Nucleation of superconductivity at a surface in a stepped magnetic field

The linearized Ginzburg–Landau operator H = −∂²/∂x² + (−i∂/∂y − A(x))² + V(x) acts in the continuum half-plane, with ∂ψ/∂x = 0 at x = 0. The field B = A′ is 0.5 for 0 < x < 1, 0 for 1 < x < 3 and 1 for x > 3, and A(0) = 0. V is 0.5 for 0 < x < 1, and otherwise 0. Enclose E, the bottom of the spectrum.

Bounds are rounded outwards (lower ones down, upper ones up), and the least values of G and the parabolas' minima are rounded down. Gaps come from the printed numbers.

Here A = ½x, 0.5 and x − 2.5 in turn. For ψ = e^(iky)f(x), the potential for f is (A − k)² + V, with lowest level E(k).

From above, take f = 45 + 8x − 4x² on 0 < x < 4.5, and 0 elsewhere.
x | ∫f² | ∫f′² | ∫Af² | ∫A²f²
0 to 1 | 34103/15 | 64/3 | 35051/60 | 82679/420
1 to 3 | 57886/15 | 512/3 | 28943/15 | 28943/30
3 to 4.5 | 3114/5 | 744 | 22527/40 | 158481/280
The best k is ⟨A⟩ ≈ 0.4555, with energy 0.1386 + 0.2557 − 0.2075 + 0.1683 (the last from V), so E ≤ 0.356.

At k = 0.5, for any continuous F, expanding ∫(f′ + Ff)² ≥ 0 bounds E(k) by the least of G = F′ − F² + (A − 0.5)² + V.
x | F | G | least
0 to 0.25 | −0.36x | 0.39 − 0.5x + 0.1204x² | 0.272
0.25 to 0.5 | −0.03 − 0.24x | 0.5091 − 0.5144x + 0.1924x² | 0.300
0.5 to 0.75 | −0.05 − 0.2x | 0.5475 − 0.52x + 0.21x² | 0.275
0.75 to 1 | −0.08 − 0.16x | 0.5836 − 0.5256x + 0.2244x² | 0.282
1 to 1.25 | −0.6 + 0.36x | 0.432x − 0.1296x² | 0.302
1.25 to 1.5 | −0.55 + 0.32x | 0.0175 + 0.352x − 0.1024x² | 0.297
1.5 to 1.75 | −0.49 + 0.28x | 0.0399 + 0.2744x − 0.0784x² | 0.275
1.75 to 2 | −0.49 + 0.28x | 0.0399 + 0.2744x − 0.0784x² | 0.275
2 to 2.25 | −0.57 + 0.32x | −0.0049 + 0.3648x − 0.1024x² | 0.297
2.25 to 2.5 | −0.66 + 0.36x | −0.0756 + 0.4752x − 0.1296x² | 0.302
2.5 to 2.75 | −0.76 + 0.4x | −0.1776 + 0.608x − 0.16x² | 0.284
2.75 to 3 | −1.09 + 0.52x | −0.6681 + 1.1336x − 0.2704x² | 0.299
3 to 3.25 | −1.33 + 0.6x | 7.8311 − 4.404x + 0.64x² | 0.278
3.25 to 3.5 | −1.46 + 0.64x | 7.5084 − 4.1312x + 0.5904x² | 0.281
above 3.5 | −2.02 + 0.8x | 5.7196 − 2.768x + 0.36x² | 0.398
The boundary term has the right sign, as F(0) = 0 ≥ 0, so E(0.5) ≥ 0.272, against an uncertified estimate of 0.317.

Outside −2.5 ≤ k ≤ 3, |A − k| ≥ 2.5 for 0 ≤ x ≤ 3. Any zero of A − k then has 2.5 magnetic lengths of uniform field on each side. Cut out with Neumann ends, that oscillator starts above 0.98|B|, and the potential is higher everywhere else, so E(k) ≥ 0.98. In between, E(k) − k² is a minimum of functions linear in k, so it's concave and lies above its chords. Fine step potentials bound E(k) at each node:
k | E(k) ≥ | parabola below E back to the last node (rounded) | its minimum
−2.5 | 8.483 | – | –
0.3 | 0.349 | k² − 0.7050k + 0.4705 | 0.349 at 0.3
0.5 | 0.316 | k² − 0.9650k + 0.5485 | 0.315 at 0.48
0.6 | 0.325 | k² − 1.0100k + 0.5710 | 0.315 at 0.51
1 | 0.503 | k² − 1.1550k + 0.6580 | 0.325 at 0.6
1.9 | 0.961 | k² − 2.3911k + 1.8941 | 0.464 at 1.20
3 | 0.999 | k² − 4.8655k + 6.5954 | 0.677 at 2.43
The weakest stretch, 0.3 to 0.5, gives E ≥ 0.315.

Finite elements at k = 0.496 give E ≤ 0.316995. Adding nodes where the bound is weakest, with each E(k) bounded to five places:
nodes | weakest k | lower | gap/max abs(B) | seconds
2 | 0.93 | −3.3 | 3.6 | 0.6
4 | 0.39 | 0.13 | 0.19 | 1
7 | 0.48 | 0.31661 | 3.9e-4 | 1
9 | 0.51 | 0.316949 | 4.6e-5 | 2
With 9 nodes, the parabolas stay above the unrounded upper bound outside [0.49, 0.6], so any minimizing k lies there.

At k = 0.496, ⟨x⟩ ≈ 1.77, ⟨(A − k)²⟩ ≈ 0.0632 and E″ ≈ 1.6, and the regions hold 0.25234, 0.62713 and 0.12053 of the state (uncertified). The band dips at least 0.683 below the bulk Landau level 1.